Ground-state bootstrap of two planar rotors with dipole-like coupling

The angles φⱼ have period 2π, and nⱼ = −i ∂/∂φⱼ has no cut-off. H = 0.5n₁² + n₂² + V, with
  V = −4 cos φ₁ − 4 cos φ₂ − 0.75 cos(φ₁ + φ₂) − 0.25 cos(φ₁ − φ₂).
Bound the ground energy E₀ on both sides.

Bounds, including derived ones, are rounded outwards (lower ones down, upper ones up). Gaps and growth factors come from the printed numbers.

The ground state is invariant under (φ₁, φ₂) → (−φ₁, −φ₂). For an angle θ, write i[H, θ] = 2κm with [θ, m] = i, and V′ = i[m, V]. The stationarity of m sin tθ is the recursion 2κt⟨m cos tθ m⟩ = ⟨V′ sin tθ⟩ − ½κt³⟨cos tθ⟩. For instance, at t = 1:
  θ = φ₁ + φ₂: κ = 1.5, m = (n₁ + 2n₂)/3, V′ = (16 sin φ₁ + 32 sin φ₂ + 9 sin(φ₁ + φ₂) − sin(φ₁ − φ₂))/12
    ⟨m cos θ m⟩ = (9 + 32⟨cos φ₁⟩ + 16⟨cos φ₂⟩ + ⟨cos 2φ₁⟩ − 18⟨cos(φ₁ + φ₂)⟩ − ⟨cos 2φ₂⟩ − 16⟨cos(2φ₁ + φ₂)⟩ − 32⟨cos(φ₁ + 2φ₂)⟩ − 9⟨cos(2φ₁ + 2φ₂)⟩)/72
  θ = φ₁: κ = 0.5, m = n₁, V′ = 4 sin φ₁ + 0.75 sin(φ₁ + φ₂) + 0.25 sin(φ₁ − φ₂)
    ⟨m cos θ m⟩ = 2 − 0.25⟨cos φ₁⟩ + 0.5⟨cos φ₂⟩ − 2⟨cos 2φ₁⟩ − 0.375⟨cos(2φ₁ + φ₂)⟩ − 0.125⟨cos(2φ₁ − φ₂)⟩
  θ = φ₁ − φ₂: κ = 1.5, m = (n₁ − 2n₂)/3, V′ = (16 sin φ₁ − 32 sin φ₂ − 3 sin(φ₁ + φ₂) + 3 sin(φ₁ − φ₂))/12
    ⟨m cos θ m⟩ = (3 + 32⟨cos φ₁⟩ + 16⟨cos φ₂⟩ + 3⟨cos 2φ₁⟩ − 18⟨cos(φ₁ − φ₂)⟩ − 3⟨cos 2φ₂⟩ − 16⟨cos(2φ₁ − φ₂)⟩ − 32⟨cos(φ₁ − 2φ₂)⟩ − 3⟨cos(2φ₁ − 2φ₂)⟩)/72

For a real periodic F, H is the local energy ε = (H exp F)/exp F plus a positive form in the operators ∂ⱼ − ∂ⱼF. Take
  F = 2 cos φ₁ + 1.3 cos φ₂ + 0.1 cos(φ₁ + φ₂)
  ∂₁F = −2 sin φ₁ − 0.1 sin(φ₁ + φ₂)
  ∂₂F = −1.3 sin φ₂ − 0.1 sin(φ₁ + φ₂)
  ε = −1.8525 − 3.13 cos φ₁ − 2.8 cos φ₂ + cos 2φ₁ − 0.6 cos(φ₁ + φ₂) − 0.25 cos(φ₁ − φ₂) + 0.845 cos 2φ₂ + 0.1 cos(2φ₁ + φ₂) + 0.13 cos(φ₁ + 2φ₂) + 0.0075 cos(2φ₁ + 2φ₂)
A sum of squares proves ε ≥ −6.63, so E₀ ≥ −6.63. With more harmonics,
  F = 2.56 cos φ₁ + 1.74 cos φ₂ − 0.14 cos 2φ₁ + 0.11 cos(φ₁ + φ₂) + 0.02 cos(φ₁ − φ₂) − 0.1 cos 2φ₂
  ε = −3.201175 − 2.5878 cos φ₁ − 2.0784 cos φ₂ + 1.3573 cos 2φ₁ − 0.5782 cos(φ₁ + φ₂) − 0.1826 cos(φ₁ − φ₂) + 1.1149 cos 2φ₂ − 0.3584 cos 3φ₁ + 0.1408 cos(2φ₁ + φ₂) + 0.0256 cos(2φ₁ − φ₂) + 0.1914 cos(φ₁ + 2φ₂) + 0.0348 cos(φ₁ − 2φ₂) − 0.348 cos 3φ₂ + 0.0196 cos 4φ₁ − 0.0154 cos(3φ₁ + φ₂) − 0.0028 cos(3φ₁ − φ₂) + 0.009075 cos(2φ₁ + 2φ₂) + 0.0003 cos(2φ₁ − 2φ₂) − 0.022 cos(φ₁ + 3φ₂) − 0.004 cos(φ₁ − 3φ₂) + 0.02 cos 4φ₂
Now ε ≥ −6.476, so E₀ ≥ −6.476.

At level L, an operator O combines products of up to L of V's exponentials, and of up to L − 1 with one nⱼ. Every state has ⟨O†O⟩ ≥ 0, and the ground state is stationary and has ⟨O†[H, O]⟩ ≥ 0 too. The least and greatest ⟨H⟩ that they allow bound E₀, by exactly checked semidefinite duals. The gap is from the lower bound to the best trial energy, relative to the zero-point energy, E₀ − min V ≈ 2.58.

L | operators | lower, from ⟨O†O⟩ alone | lower | upper | gap | seconds
1 | 11 | −6.60 | −6.58 | none | 0.062 | 0.08
2 | 43 | −6.4261 | −6.4205 | −6.06 | 6.0×10⁻⁴ | 0.7
3 | 99 | −6.41992 | −6.418987 | −6.407 | 1.6×10⁻⁵ | 13

Trial states give E₀ ≤ −6.4164 (a product state) and E₀ ≤ −6.418945 (all |nⱼ| ≤ 15). With constraints left out at level 2:

restriction | lower | distance from the best trial energy grows by
⟨O†[H, O]⟩ ≥ 0 only at level 1, stationarity kept | −6.4257 | ×4.3
no new operator uses φ₁ + φ₂ | −6.4206 | ×1.1
no new operator uses φ₁ | −6.4207 | ×1.1
no new operator uses φ₁ − φ₂ | −6.4206 | ×1.1
no new operator uses φ₂ | −6.4208 | ×1.2

The constraints bound other means too. The last two columns are uncertified.

mean of | certified at level 2, with ⟨H⟩ ≤ the trial energy | an optimum of ⟨O†O⟩ ≥ 0 at level 1 | product state
cos(φ₁ − φ₂) | [0.7336, 0.7348] | 0.73 | 0.74
cos(φ₁ + φ₂) | [0.7531, 0.7543] | 0.75 | 0.74
cos φ₁ | [0.88543, 0.88602] | 0.89 | 0.89
cos φ₂ | [0.8387, 0.8400] | 0.84 | 0.84
n₁² | [1.0312, 1.0342] | 0.92 | 1.03
n₁n₂ | [0.03824, 0.03877] | 0.029 | 0 within 10⁻⁴
n₂² | [0.7116, 0.7171] | 0.60 | 0.71

O = −sin φ₁ + 0.1 sin φ₂ has zero mean, ⟨O[H, O]⟩ ≤ 0.412 and ⟨O²⟩ ≥ 0.195, so E₁ − E₀ ≤ 2.113 (diagonalization gives 2.049). The harmonic approximation min V + ½Σω, with min V ≈ −9 and ω ≈ 2.21, 3.18, gives −6.305, which is provably too high.